Bounds on the charge gap of a C₁₂H₁₀ non-Kekulé diradical with one pentagon and one heptagon in the Hubbard model

The molecule is C₁₂H₁₀, with the SMILES [CH2]C1=C2C=CC=C2C([CH2])=CC=C1. Its 12 carbons, numbered in that order, have one π orbital each, and the 13 bonds are 1–2–…–9, 10–11–12, 2–12, 3–7 and 8–10. The Hamiltonian is H = −t Σ hᵢⱼ + U Σ nᵢ↑nᵢ↓, where hᵢⱼ = Σσ (c†ᵢσ cⱼσ + h.c.) hops along a bond. Here t = 1 and U = 1.5, so energies are in units of t.

E(N) is the lowest energy of this finite lattice model with N π electrons and any spin. We bound Δ = E(13) + E(11) − 2E(12), the model's ionization energy less its electron affinity.

Bounds are rounded outwards (lower ones down, upper ones up). Differences and percentages come from the printed numbers.

The Hückel levels are −2.393, −1.698, −1.675, −1, −0.539, −0.359, 0, 0.863, 1, 1.587, 2 and 2.214, so 12 free electrons close a shell below a gap of 0.359. Atom by atom, the frontier orbitals are (0.47, 0.17, −0.38, 0.07, 0.40, 0.07, −0.38, 0.17, 0.47, −0.03, −0.18, −0.03) at −0.359 and (0.50, 0, 0, 0, 0, 0, 0, 0, −0.50, 0.50, 0, −0.50) at 0.

energy | N = 11 | N = 12 | N = 13 | second difference
free electrons | −14.969 | −15.328 | −15.328 | 0.359
least interaction energy | 0 | 0 | 1.5 | 1.5
best determinant found (upper bounds) | −11.194 | −10.790 | −10.163 | 0.223
Lanczos vector (upper bounds) | −11.597 | −11.208 | −10.576 | 0.243

The Lanczos vectors have spins 1/2, 0 and 1/2. To prove Δ > 0, lower bounds on E(11) and E(13) must add up to more than 2×(−11.208) = −22.416. For each N we minimize ⟨H⟩ over moments for which ⟨A†B⟩ is a positive semidefinite matrix and ⟨A†(Σnᵢ − N)⟩ = 0, averaging over the symmetry (1↔9, 2↔8, 3↔7, 4↔6, 10↔12), and verify the dual solution in interval arithmetic. For N = 11 and 13 every multiplet has a member with total Sᶻ = ½, so that is fixed too. Rung 0 draws A and B from 1, cᵢσ, nᵢ, nᵢ↑nᵢ↓, cᵢ↑cᵢ↓ and the spins Sᵢ, and each later rung adds a family, all together with adjoints, spin-rotated images and i ↔ j.

rung | added | most moments | seconds | E(11) ≥ | E(12) ≥ | E(13) ≥ | Δ ≥ | Δ ≤
0 | – | 474 | 0.8 | −14.864 | −14.890 | −13.827 | −6.275 | 7.607
1 | nᵢ↓cᵢ↑ on the 12 atoms | 680 | 1.1 | −12.235 | −11.841 | −10.951 | −0.770 | 1.509
2 | Sᶻᵢcⱼ↑ + S⁻ᵢcⱼ↓ on the 13 bonds | 1534 | 8.2 | −11.901 | −11.512 | −10.747 | −0.232 | 0.851
3 | Sᶻᵢcₖ↑ + S⁻ᵢcₖ↓ on the 18 pairs i, k two bonds apart | 3720 | 74 | −11.781 | −11.373 | −10.669 | −0.034 | 0.573

No rung decides the sign of Δ, which the trial states put at 0.243. The last brackets on the three energies are 0.184, 0.165 and 0.093 wide, which makes that on Δ 0.607 wide, or 250% of the trial states' |Δ|.

Rung 2 gives these bounds when it is told less about the sector.

rung 2 with | E(11) ≥ | E(12) ≥ | E(13) ≥ | Δ ≥ | Δ ≤
no condition on Sᶻ | −11.924 | −11.512 | −10.800 | −0.308 | 0.851
only ⟨Σnᵢ⟩ = N | −11.924 | −11.512 | −10.800 | −0.308 | 0.851

These are some of the last rung's uncertified moments, with the symmetry-averaged trial states' in brackets.

moment | N = 11 | N = 12 | N = 13
⟨n₁⟩ | 0.860 (0.794) | 0.933 (0.907) | 1.073 (1.075)
⟨n₂⟩ | 0.920 (0.917) | 0.954 (0.949) | 1.015 (1.010)
⟨n₃⟩ | 0.969 (0.991) | 1.077 (1.122) | 1.147 (1.155)
⟨n₄⟩ | 0.989 (1.085) | 1.110 (1.146) | 1.165 (1.169)
⟨n₅⟩ | 0.975 (0.974) | 1.078 (1.128) | 1.151 (1.160)
⟨n₁₀⟩ | 0.819 (0.771) | 0.912 (0.843) | 1.018 (1.009)
⟨n₁₁⟩ | 0.911 (0.912) | 0.949 (0.937) | 1.012 (1.004)
Σ⟨nᵢ↑nᵢ↓⟩ | 1.679 (1.914) | 2.197 (2.413) | 2.760 (2.860)

For other values of U rung 2 gives:

U | E(11) | E(12) | E(13) | Δ ≥ | trial Δ | Δ ≤
1 | [−12.769, −12.611] | [−12.630, −12.472] | [−12.147, −12.057] | 0.028 | 0.276 | 0.592
2 | [−11.152, −10.697] | [−10.524, −10.065] | [−9.457, −9.196] | −0.479 | 0.237 | 1.155
4 | [−8.998, −8.152] | [−7.615, −6.871] | [−5.171, −4.562] | −0.427 | 1.028 | 2.516
8 | [−6.821, −5.722] | [−4.618, −3.917] | [1.116, 2.026] | 2.129 | 4.138 | 5.540
16 | [−5.205, −4.116] | [−2.454, −2.039] | [10.785, 11.750] | 9.658 | 11.712 | 12.542